A four-state model of the dipole moment μ_z of 3-cyanofuran, bounded by hand

3-Cyanofuran, C₅H₃NO, is the planar ring O–CH–C(CN)–CH–CH, numbered 1 to 5 in that order, with C6–N7 on C3. The ring atoms lie on a circle in the yz plane, with z pointing from its centre to O1 and numbers increasing from +z towards +y, and outside bonds are radial. It has O1–C2 = 1.33, C2–C3 = 1.38, C3–C4 = 1.44, C4–C5 = 1.37, C5–O1 = 1.35, C3–C6 = 1.42, C6–N7 = 1.16 and C–H = 1.09 Å. Take the Coulomb Hamiltonian Ĥ of 8 π electrons (40 more are frozen) in 7 orbitals: π₁² π₂² π₃² π₄² of Hartree–Fock (RHF) in cc-pVDZ, and the 3 virtual π combinations closest to the STO-3G space. A is the dipole moment μ_z, Σqz over all charges q, about the centre of nuclear charge (in D).

Keep only the RHF determinant Φ and the normalized parts π₄² → π₅² of ĤΦ, π₃ → π₅ of AΦ and π₄² → π₆² of ĤΦ. In that order, rounding defines a finite model. With rows separated by semicolons, the energy above Φ's, in 0.01 Eh, is
H = [0, 7, 0, 6; 7, 67, 1, 5; 0, 1, 40, 0; 6, 5, 0, 83],
and A = 3.043 + 0.1B, with
B = [0, 0, 43, 0; 0, 21, 0, 0; 43, 0, −23, 0; 0, 0, 0, 39].
Enclose ⟨B⟩ in the lowest eigenvector ψ of H, whose eigenvalue is E₀. Bounds are rounded outwards.

The bounds on s² and 2sΔ, and the second proof's energy U, are rounded up before they are used. Widths and the percentage come from the printed numbers.

Without its first row and column, H has Gershgorin discs that start at 67 − 1 − 5 = 61, 40 − 1 = 39 and 83 − 5 = 78. By interlacing, its second eigenvalue is at least β = 39. The discs of B give −66 ≤ B ≤ 43. A trial vector with mean energy U and variance σ² is within an angle of ψ whose sine s obeys s² ≤ σ²/(σ² + (β − U)²). If B has mean b and variance Δ² in it, splitting ψ along and across it gives b − 2sΔ − s²(b + 66) ≤ ⟨B⟩ ≤ b + 2sΔ + s²(43 − b).

Φ itself has U = b = 0, σ² = 7² + 6² = 85 and Δ² = 43² = 1849. So s² ≤ 85/(85 + 39²) ≈ 0.0530, 2sΔ ≤ 19.8, and ⟨B⟩ lies in [−24, 23].

First-order perturbation theory gives (1, −7/67, 0/40, −6/83), and 20 times that rounds to v = (20, −2, 0, −1). Then v·v = 405, Hv = (−20, 1, −2, 27) and Bv = (0, −42, 860, −39), so U = −429/405 ≈ −1.05926, σ² = 1134/405 − U² ≈ 1.6780, b = 123/405 ≈ 0.304 and Δ² = 742885/405 − b² ≈ 1834. So s² ≤ 1.6780/(1.6780 + 40.059²) ≈ 0.00105, 2sΔ ≤ 2.78, and ⟨B⟩ lies in [−2.6, 3.2].

Correcting each entry but the first by its residual over H_ii − U gives (20, −2 + 1.1/68.1, 2/41.1, −1 − 25.9/84.1), and 5 times that rounds to v = (100, −10, 0, −7). Then v·v = 10149, Hv = (−112, −5, −10, −31) and Bv = (0, −210, 4300, −273), so U = −10933/10149 ≈ −1.077249, σ² = 13630/10149 − U² ≈ 0.18252, b = 4011/10149 ≈ 0.395 and Δ² = 18608629/10149 − b² ≈ 1833. So s² ≤ 0.18252/(0.18252 + 40.077²) ≈ 0.000114, 2sΔ ≤ 0.915, and ⟨B⟩ lies in [−0.6, 1.4].

A second proof needs no gap. If H + λB − L is positive, its mean in ψ gives λ⟨B⟩ ≥ L − E₀ ≥ L − U, with U = −1.0772 from the last v. Each L is just under the lowest eigenvalue of H + λB, found numerically, at the best of 12 round λ of each sign. For λ = 0.01 and L = −1.0784 that matrix is [1.0784, 7, 0.43, 6; 7, 68.2884, 1, 5; 0.43, 1, 40.8484, 0; 6, 5, 0, 84.4684]. Eliminating from the last row up, exactly but shown rounded, leaves [0.65221, 6.64484, 0.43; 6.64484, 67.99243, 1; 0.43, 1, 40.8484], then [0.64768, 6.63431; 6.63431, 67.96795], and finally 0.64768 − 6.63431²/67.96795 ≈ 0.0001. All pivots are positive, so ⟨B⟩ ≥ (−1.0784 + 1.0772)/0.01 = −0.12.

For λ = −0.01 and L = −1.0897 that matrix is [1.0897, 7, −0.43, 6; 7, 67.8797, 1, 5; −0.43, 1, 41.3197, 0; 6, 5, 0, 83.6997]. Eliminating from the last row up, exactly but shown rounded, leaves [0.65959, 6.64158, −0.43; 6.64158, 67.58101, 1; −0.43, 1, 41.3197], then [0.65512, 6.65198; 6.65198, 67.55681], and finally 0.65512 − 6.65198²/67.55681 ≈ 0.0001. All pivots are positive, so ⟨B⟩ ≤ (−1.0897 + 1.0772)/(−0.01) = 1.25.

The second proof's interval is 1.5 times narrower than the first proof's best. Together they put ⟨B⟩ in [−0.12, 1.25], and this model's ⟨A⟩ in [3.031, 3.168] D. Diagonalization (uncertified) gives E₀ = −1.0795, a second eigenvalue of 40.0 against β = 39, and ⟨B⟩ = 0.567, of whose size the width is 242%. With all ¹A′ states of these orbitals, ⟨A⟩ would be 2.70; the bounds cover neither the truncation nor the rounding.